Two-electron density-matrix bounds for formic anhydride (C₂H₂O₃) with C1–O2 at 2.7 Å, (10e, 9o)

The model geometry is planar C2v, with these bond lengths in Å: C1–O1, C2–O3 1.18; C1–O2, C2–O2 1.36; C1–H1, C2–H2 1.10. Angles: C2–O2–C1 123°, O1–C1–O2 128°, H1–C1–O2 107°. Dihedral: C2–O2–C1–O1 0°. From there C1–O2 is set to 2.7 Å, the pieces moving rigidly. H is the Coulomb Hamiltonian of 10 electrons in the 9 natural orbitals of a ¹A′ CASSCF/6-31G solution, with 14 inner orbitals (14 a′) kept full. This finite model is defined by its integrals in double precision, and its lower bounds say nothing about the continuum.

Orbitals (Cs labels; main atomic weights):
1 (a″): O2 2pπ
2 (a′): σ(C2–H2); H2 1s 42%, C2 2p 36%
3 (a″): π(C2–O3); O3 2p 66%, C2 2p 31%
4 (a″): π(C1–O1); O1 2p 64%, C1 2p 36%
5 (a′): σ(C1–O2); O2 2p 55%, C1 2p 25%
6 (a′): σ*(C1–O2); O2 2p 41%, C1 2p 32%
7 (a″): π*(C1–O1); C1 2p 63%, O1 2p 35%
8 (a″): π*(C2–O3); C2 2p 58%, O3 2p 34%
9 (a′): σ*(C2–H2); H2 1s 53%, C2 2s 21%

The determinant Φ with occupations |222220000⟩ lies at −301.0808 hartree. E is H's lowest singlet eigenvalue, in millihartree (mEh) from there, and −E will be called the correlation energy. How closely does each positivity condition bound E, and what does it forbid?

Energy bounds are rounded outwards (lower ones down, upper ones up). The gaps and percentages that follow come from the printed numbers, and are rounded down where marked ≥.

⟨H⟩ is linear in the one- and two-electron density matrices (the moments), so its minimum under conditions that every state obeys is a lower bound, here certified in interval arithmetic. The minimizing moments are called the optimum. With annihilators a, occupations n = a†a and their total N, ⟨B†B⟩ ≥ 0 for any linear combination B of monomials aa (D), a†a† (Q) or a†a (G). For aaa (T1) or a†aa (T2), the three-electron terms cancel in ⟨B†B + BB†⟩ ≥ 0. The moments are spin-invariant, and obey the sum rules ⟨X(N − 10)⟩ = ⟨XS_z⟩ = 0 for X = 1 or a†a. So the 10 electrons form 15 singlet and 30 triplet pairs, and the 8 holes 10 and 18. The 906 distinct moments fill blocks of these sizes.
operators | A′ | A″
D, Q, spin 0 | 25 | 20
D, Q, spin 1 | 16 | 20
G, spin 0 | 41 | 40
G, spin 1 | 41 | 40
T1, spin 1/2 | 120 | 120
T1, spin 3/2 | 44 | 40
T2, spin 1/2 | 364 | 365
T2, spin 3/2 | 164 | 160

H couples Φ by V = 220 mEh to a function with occupations |222202000⟩ that lies Δ = 218 above it, so those two alone reach about Δ/2 − √(V² + Δ²/4) = −137. Full CI (2,676 ¹A′ functions) gives a state Ψ with the leading weights |222220000⟩ 0.663, |222202000⟩ 0.245, |222020200⟩ 0.028, |220220020⟩ 0.024, |222002200⟩ 0.010, |220202020⟩ 0.0096 and occupations 1.995, 1.980, 1.927, 1.917, 1.457, 0.545, 0.084, 0.078, 0.019. Ψ proves E ≤ −232.412 and is numerically exact, so a lower bound's gap to that is its own slack. Among cheaper upper bounds, CISD (121 functions) gives −199, CISDT (541 functions) gives −201 and CISDTQ (1,395 functions) gives −230.85.

In the ladder, Pauli caps each spin orbital at one electron. An eigenvalue is the least value of a condition's mean square over B with coefficients of norm 1, and the last column has those below −10⁻⁵ of the next two conditions, at each optimum.
conditions | E ≥ | gap | gap over −E | seconds | eigenvalues
D | −6452 | 6219.588 | 2676% | 0.3 | Q −4.0, G −20
D+Pauli | −5007 | 4774.588 | 2054% | 0.3 | Q −1.0, G −7.1
DQ | −1675 | 1442.588 | 621% | 0.4 | G −3.0, T1 −0.50
DG | −269.4 | 36.988 | 16% | 0.5 | Q −0.21, T1 −0.20
DQG | −247.16 | 14.748 | 6.3% | 0.5 | T1 −0.023, T2 −0.037
DQG+T1 | −237.16 | 4.748 | 2.0% | 1.2 | T2 −0.0096
DQG+T2 | −232.697 | 0.285 | 0.12% | 11 | T1 −0.00016
DQG+T1+T2 | −232.678 | 0.266 | 0.11% | 12 | –

D alone lets orbital 4 [π(C1–O1)] hold 4.78 electrons, and Pauli closes 23% of the D gap.

The D+Pauli optimum violates Q, for example on orbital 1 [O2 2pπ]. For B = a†₁↑a†₁↓, B†B = (1−n₁↑)(1−n₁↓) = 1 − n₁↑ − n₁↓ + n₁↑n₁↓ has the mean 0.001 in Ψ, but −0.899 in that optimum. In all, Q closes 70% of the D+Pauli gap. Imposing this inequality alone gives E ≥ −4981, or 0.8% of the gain from Q.

The DQ optimum violates G, for example on orbitals 7 [π*(C1–O1)] and 8 [π*(C2–O3)]. For B = a†₇↑a₈↓, B†B = (1−n₇↑)n₈↓ = n₈↓ − n₇↑n₈↓ has the mean 0.037 in Ψ, but −0.676 in that optimum. In all, G closes 99% of the DQ gap. Imposing this inequality alone gains next to nothing. All of G on these 2 orbitals gains next to nothing.

The DG optimum violates Q, for example on orbitals 5 [σ(C1–O2)] and 6 [σ*(C1–O2)]. Take B₁ = a†₆↑a†₆↓ and B₂ = a†₅↑a†₅↓.
rounded mean of | Ψ | DG
B₁†B₁ = (1−n₆↑)(1−n₆↓) = 1 − n₆↑ − n₆↓ + n₆↑n₆↓ | 0.724 | 0.555
B₂†B₂ = (1−n₅↑)(1−n₅↓) = 1 − n₅↑ − n₅↓ + n₅↑n₅↓ | 0.269 | 0.172
B₁†B₂ = a₆↓a₆↑a†₅↑a†₅↓ = a†₅↑a†₅↓a₆↓a₆↑ | −0.440 | −0.361
In the last column the cross term's size exceeds the Cauchy–Schwarz limit √(0.555×0.172) = 0.309. For B = B₁ + 2B₂, ⟨B†B⟩ = 0.555 + 4×0.172 − 4×0.361 = −0.201, against 0.040 in Ψ. In all, Q closes 60% of the DG gap. Imposing this 2×2 block alone gives E ≥ −267.1, or 10% of the gain from Q. All of Q on these 2 orbitals gives E ≥ −264.7, or 21% of that gain.

The DQG optimum violates T1, for example on orbitals 4 [π(C1–O1)], 6 [σ*(C1–O2)] and 7 [π*(C1–O1)]. For B = a₇↑a₆↑a₄↑ (braces are anticommutators), {B†, B} = n₄↑n₆↑n₇↑ + (1−n₄↑)(1−n₆↑)(1−n₇↑) = 1 − n₄↑ − n₆↑ − n₇↑ + n₄↑n₆↑ + n₄↑n₇↑ + n₆↑n₇↑ has the rounded mean 0.000 in Ψ, but −0.017 in that optimum. In all, T1 closes 68% of the DQG gap. Imposing this inequality alone gives E ≥ −245.46, or 17% of the gain from T1. All of T1 on these 3 orbitals gives E ≥ −245.40, or 18% of that gain.

The DQG optimum violates T2, for example on orbitals 3 [π(C2–O3)], 6 [σ*(C1–O2)] and 8 [π*(C2–O3)]. For B = a†₆↓a₈↑a₃↑, {B†, B} = n₃↑(1−n₆↓)n₈↑ + (1−n₃↑)n₆↓(1−n₈↑) = n₆↓ − n₃↑n₆↓ + n₃↑n₈↑ − n₆↓n₈↑ has the mean 0.001 in Ψ, but −0.016 in that optimum. In all, T2 closes 98% of the DQG gap. Imposing this inequality alone gives E ≥ −246.11, or 7.3% of the gain from T2. All of T2 on these 3 orbitals gives E ≥ −246.09, or 7.4% of that gain.

The DQG+T1 optimum violates T2, for example on orbitals 1 [O2 2pπ], 5 [σ(C1–O2)] and 8 [π*(C2–O3)]. Take B₁ = a†₅↓a₅↑a₁↑ and B₂ = a†₈↓a₈↑a₁↑.
rounded mean of | Ψ | DQG+T1
{B₁†, B₁} = n₁↑n₅↑(1−n₅↓) + (1−n₁↑)(1−n₅↑)n₅↓ = n₅↓ + n₁↑n₅↑ − n₁↑n₅↓ − n₅↑n₅↓ | 0.00262 | 0.00216
{B₂†, B₂} = n₁↑n₈↑(1−n₈↓) + (1−n₁↑)(1−n₈↑)n₈↓ | 0.00120 | 0.00034
{B₁†, B₂} = [n₁↑ + (1−n₁↑)]a†₅↑a†₈↓a₈↑a₅↓ = a†₅↑a†₈↓a₈↑a₅↓ | 0.00030 | 0.00129
In the last column the cross term's size exceeds the Cauchy–Schwarz limit √(0.00216×0.00034) = 0.00086. For B = B₁ − 2B₂, ⟨B†B + BB†⟩ = 0.00216 + 4×0.00034 − 4×0.00129 = −0.00164, against 0.00622 in Ψ. In all, T2 closes 94% of the DQG+T1 gap. Imposing this 2×2 block alone gains next to nothing. All of T2 on these 3 orbitals gives E ≥ −237.14, or 0.4% of the gain from T2.

The optima's moments, here and above, are uncertified. In this selection, n with no arrow counts both spins.
rounded mean of | Ψ | DQG+T1+T2 | DQG+T1 | DQG | DQ
n₁ | 1.995 | 1.994 | 1.974 | 1.951 | 1.905
n₂ | 1.980 | 1.979 | 1.978 | 1.975 | 1.021
n₃ | 1.927 | 1.926 | 1.923 | 1.910 | 1.010
n₄ | 1.917 | 1.916 | 1.914 | 1.909 | 1.000
n₅ | 1.457 | 1.457 | 1.471 | 1.496 | 1.049
n₆ | 0.545 | 0.545 | 0.549 | 0.551 | 1.025
n₇ | 0.084 | 0.084 | 0.086 | 0.091 | 1.000
n₈ | 0.078 | 0.079 | 0.083 | 0.093 | 0.998
n₉ | 0.019 | 0.019 | 0.021 | 0.024 | 0.990
a†₆↑a†₆↓a₅↓a₅↑ | −0.440 | −0.439 | −0.430 | −0.411 | −0.040
a†₇↑a†₇↓a₄↓a₄↑ | −0.196 | −0.196 | −0.197 | −0.199 | 0.000
a†₈↑a†₈↓a₃↓a₃↑ | −0.185 | −0.185 | −0.186 | −0.193 | −0.010

So −232.678 ≤ E ≤ −232.412. CISD provably holds at least 199/247.16 ≥ 80.5% of the correlation energy by DQG, and 199/232.678 ≥ 85.5% by DQG+T1+T2.